Zero-point energy of ⁸⁵Rb³¹P from local energies

The ³Σ⁻ state of ⁸⁵Rb³¹P, not rotating and with electron spin ignored, is modelled in cm⁻¹ on the whole line by

H = −0.7428 d²/dx² + V, V = 10720y² − 300y³ + 500y⁴, y = 1 − e⁻ˣ < 1.

Here x = 1(r − 3.205) for a bond length r in Å, and the reduced mass 22.695 u gives the kinetic coefficient K = 0.7428. V was fitted to CCSD(T)/def2-TZVPP energies from 2.90 to 3.75 Å (rms error 0.5 cm⁻¹ about its unrounded minimum) and made to keep a single well outside that range; the rounded numbers define H.

Enclose the lowest eigenvalue E₀, and test the spectroscopic formulas for ⁸⁵Rb³¹P against it. All claims are about this model, not about experiment.

Bounds, including any figure marked "at least", are rounded outwards (lower ones down, upper ones up). Slacks and percentages come from the printed numbers.

Expanding, V = 10720(x² − 1.028x³ + 0.672x⁴ + …). Perturbation theory then gives levels Y₀₀ + ωₑ(v + ½) − ωₑxₑ(v + ½)², with ωₑ = 2√(0.7428·10720) = 178.4692242, ωₑxₑ = 0.7231034 and Dunham's constant Y₀₀ = 0.0154632.

A Morse curve D(y − η)² has levels (2v + 1)√(KD)(1 − η) − K(v + ½)². With D = 10675 and η = 0, V minus that curve is about 45y² − 300y³ + 500y⁴, which is at least −0.001 (lowest at y = 0.000). So

E₀ ≥ √(0.7428·10675) − 0.7428/4 − 0.001 ≥ 88.86.

For A = d/dx + W(y), H = K A†A + U with U = V − KW² + K(1 − y)dW/dy, so E₀ ≥ min U. A linear W repeats the Morse comparison. A term wy² in W would cancel the −300y³ at w ≈ −1.68, and keeps U bounded below for |w| < √(500/0.7428) = 25.9. Take

W = −0.51398 + 120.16y − 1.68y²,
U ≈ 89.0586 − 0.0002424y − 3.65y² − 0.1037y³ + 497.9y⁴.

U has minima 89.0520 at y = −0.060 and 89.0519 at y = 0.061, so E₀ ≥ 89.051. That removes 91% of the Morse bound's slack. It is still 0.018 under the best upper bound below, 89.0692011. In an uncertified grid solution the discarded K⟨A†A⟩ accounts for 1.0×10⁻⁵ cm⁻¹, and the rest is the mean of U above the bound.

From above, take φ = exp(−119.68x − 120.2e⁻ˣ). Integrating by parts, 240.4⟨yⁿ⁺¹⟩ = (1.04 − n)⟨yⁿ⟩ + n⟨yⁿ⁻¹⟩, so ⟨y⟩ = 0.004326, ⟨y²⟩ = 0.00416045360, ⟨y³⟩ = 1.9377×10⁻⁵ and ⟨y⁴⟩ = 5.17612×10⁻⁵. The kinetic energy is 0.7428·119.68/2, and

E₀ ≤ ⟨H⟩ ≈ 44.4491520 + 44.6000626 − 0.0058131 + 0.0258806, at most 89.069283.

The local energy Hφ/φ ≈ 89.084 + 3.571y − 12y² − 300y³ + 500y⁴ has variance σ² = 0.045834. Also V ≥ 10670y², which puts E₁ above 265.4. Temple's inequality, E₀ ≥ ⟨H⟩ − σ²/(E₁ − ⟨H⟩), then lowers ⟨H⟩ by 0.045834/(265.4 − 89.069283) ≈ 0.0002599, to E₀ ≥ 89.069022.

Now multiply φ by a polynomial F(y). Any positive ψ gives Barta's bound E₀ ≥ min Hψ/ψ, which is the factorization with W = −ψ′/ψ; a linear program chooses F for it. Temple's bound uses the F of lowest energy (Ritz's). Each slack is the distance below 89.0692011, relative to the anharmonic shift |E₀ − ωₑ/2| = 0.165.

degree ≤ | Barta | slack | Temple | slack | Ritz (upper) | time
0 | 81.36 | 4670% | 89.069022 | 0.11% | 89.069283 | 300 ms
2 | 88.74 | 200% | 89.06903 | 0.10% | 89.069280 | 500 ms
4 | 89.057 | 7.4% | 89.0692010 | 6.1×10⁻⁵% | 89.0692011 | 500 ms
6 | 89.069139 | 0.038% | 89.0692010 | 6.1×10⁻⁵% | 89.0692011 | 800 ms
8 | 89.0691986 | 0.0015% | 89.0692010 | 6.1×10⁻⁵% | 89.0692011 | 1.2 s

Barta's certificate for degree ≤ 4 is F = 1 − 0.00601y + 0.0141y² + 0.571y³ + 0.221y⁴. Its local energy dips to 146 at y = −1.786, 89.0570 at y = −0.065 and 89.0572 at y = 0.063, while φ has an rms width of 0.064 in y. Sturm's theorem shows that neither F nor (H − 89.057)(Fφ)/φ has a root with y ≤ 1.

Barta's bound passes Temple's for φ alone at degree 6. For ⁸⁵Rb³¹P the best enclosure is 89.0692010 ≤ E₀ ≤ 89.0692011 cm⁻¹. Hence ωₑ/2 = 89.235 is too high by at least 0.16, ωₑ/2 − ωₑxₑ/4 = 89.0538 is too low by at least 0.015 and ωₑ/2 − ωₑxₑ/4 + Y₀₀ = 89.0692995 is too high by at least 9.8×10⁻⁵.

Gaps and ratios use the printed bounds unless stated. Intermediate decimals and uncertified values are each rounded from full precision. The final lower bound is the table's at degree 4, and the worked certificates are lower rungs.